Consistent marginals for a spin-(½, 3/2, ½) Heisenberg strip with three sites, two triangles and two pentagons per cell

Each cell n ∈ ℤ has spins aₙ, bₙ and cₙ of lengths ½, 3/2 and ½ (ħ = 1), and

H = Σₙ [−aₙ·bₙ − aₙ·aₙ₊₁ + 0.75 (aₙ·bₙ₊₁ + bₙ·aₙ₊₁ + cₙ·cₙ₊₁) − bₙ·cₙ].

Bound the ground-state energy per cell, e, by requiring a cluster's density matrix to look translation invariant.

Gaps and percentages come from the printed, rounded numbers, unless stated otherwise.

On the consecutive sites b₁, c₁, a₂, b₂, c₂, a₃, b₃ (written b₁…b₃), sharing each term equally among its copies gives

K = −(1/2) (a₂·b₂ + a₃·b₃ + b₁·c₁ + b₂·c₂) − a₂·a₃ + (3/4) (a₂·b₃ + c₁·c₂) + (3/8) (b₁·a₂ + b₂·a₃),

whose translates add up to H. The lowest sectors of K begin at −2.875 for total spin ½ (29 multiplets), −3.1462 for 3/2 (46) and −2.942 for 5/2 (45). So e ≥ −3.1462 (bounds are verified and rounded outwards). Averaged over translations, the true state has the same reduced density matrix (marginal) on b₁…b₂ and b₂…b₃, and minimizing ⟨K⟩ under that condition raises the bound to −3.0922. To see what matters, each row below requires one more operator to have the same mean on all its copies in the cluster. Each was picked for its gain and simplicity, from up to 13 tried at that step.

operator | copies' means in the previous optimal density matrix | e ≥ | part of the full gain so far | lost if only this row is dropped (from unrounded values)
bₙ·aₙ₊₁ | −0.83, −1.16 | −3.1005 | 85% | 92%
cₙ·bₙ₊₁ | −0.83, −0.71 | −3.0942 | 96% | 11%
cₙ·aₙ₊₁ | −0.206, −0.239 | −3.0927 | 99% | 3%

The multipliers of these conditions add terms that cancel between translates. Rounded, they give the certificate

K′ = −0.5 a₂·b₂ − 0.5 a₃·b₃ − a₂·a₃ + 0.75 a₂·b₃ + 0.6 b₁·a₂ + 0.15 b₂·a₃ − 0.5 b₁·c₁ − 0.5 b₂·c₂ + 0.75 c₁·c₂ − 0.1 c₁·b₂ + 0.1 c₂·b₃ + 0.1 c₁·a₂ − 0.1 c₂·a₃.

The lowest sectors of K′ begin at −2.868 for total spin ½, −3.09432 for 3/2 and −2.933 for 5/2. So e ≥ −3.0944. The last row's −3.0927 uses the multipliers before rounding, and the full −3.0922 uses all the conditions, in separate certificates.

Matrix-product states of bond dimension χ give e ≤ −2.694 (χ = 2), −2.839 (χ = 4), −2.889 (χ = 8), −2.900 (χ = 16) and −2.905 (χ = 32). The best product state found has −2.563, so the correlation energy is about 0.342. The table's three lower bounds impose no condition, equal means for the terms of H, and equal marginals. The gap from the third to −2.905 is given relative to the correlation energy.

best cluster tried of each length | states | no condition | terms of H | marginals | gap | time
a₁…c₂ | 256 | −3.400 | −3.400 | −3.400 | 145% | 0.5 s
b₁…b₃ | 1024 | −3.1462 | −3.1003 | −3.0922 | 55% | 0.4 s
b₁…c₃ | 2048 | −3.089 | −3.039 | −3.022 | 34% | 0.7 s
b₁…a₄ | 4096 | −3.085 | −3.003 | −2.965 | 18% | 2 s

Hence −2.965 ≤ e ≤ −2.905. The lower bound comes from the marginals on b₁…a₄, by a separate certificate that is not printed. On b₁…a₄, operators outside H close 39% of the gap left at −3.003.

uncertified mean | optimum on 7 spins | on 9 | trial state
aₙ·bₙ | 0.680 | 0.670 | 0.668
aₙ·aₙ₊₁ | −0.125 | −0.169 | −0.169
aₙ·bₙ₊₁ | −0.988 | −0.982 | −0.950
bₙ·aₙ₊₁ | −0.988 | −0.981 | −0.951
bₙ·cₙ | 0.672 | 0.712 | 0.715
cₙ·cₙ₊₁ | −0.510 | −0.371 | −0.353
cₙ·bₙ₊₁ | −0.787 | −0.822 | −0.784
cₙ·aₙ₊₁ | −0.218 | −0.244 | −0.240

The optimum has entropy 2.00 bits on b₁…b₃ but 3.08 on b₁…b₂, a drop that no translation-invariant state can have. On b₁…a₄ the drop is 0.70 bits.

With coefficient g on O = aₙ·bₙ₊₁ + bₙ·aₙ₊₁ + cₙ·cₙ₊₁, equal marginals within b₁…a₄ and freshly optimized trial states with χ ≤ 16 give:

g | e ≥ | e ≤ | product state | gap | ⟨O⟩ at the optimum | in the trial state
0.375 | −2.100 | −2.070 | −1.906 | 18% | −2.270 | −2.168
0.75 | −2.965 | −2.900 | −2.563 | 19% | −2.335 | −2.248
1.125 | −3.848 | −3.751 | −3.219 | 18% | −2.370 | −2.288
1.5 | −4.741 | −4.614 | −3.875 | 17% | −2.393 | −2.313
2.25 | −6.548 | −6.361 | −5.188 | 16% | −2.422 | −2.342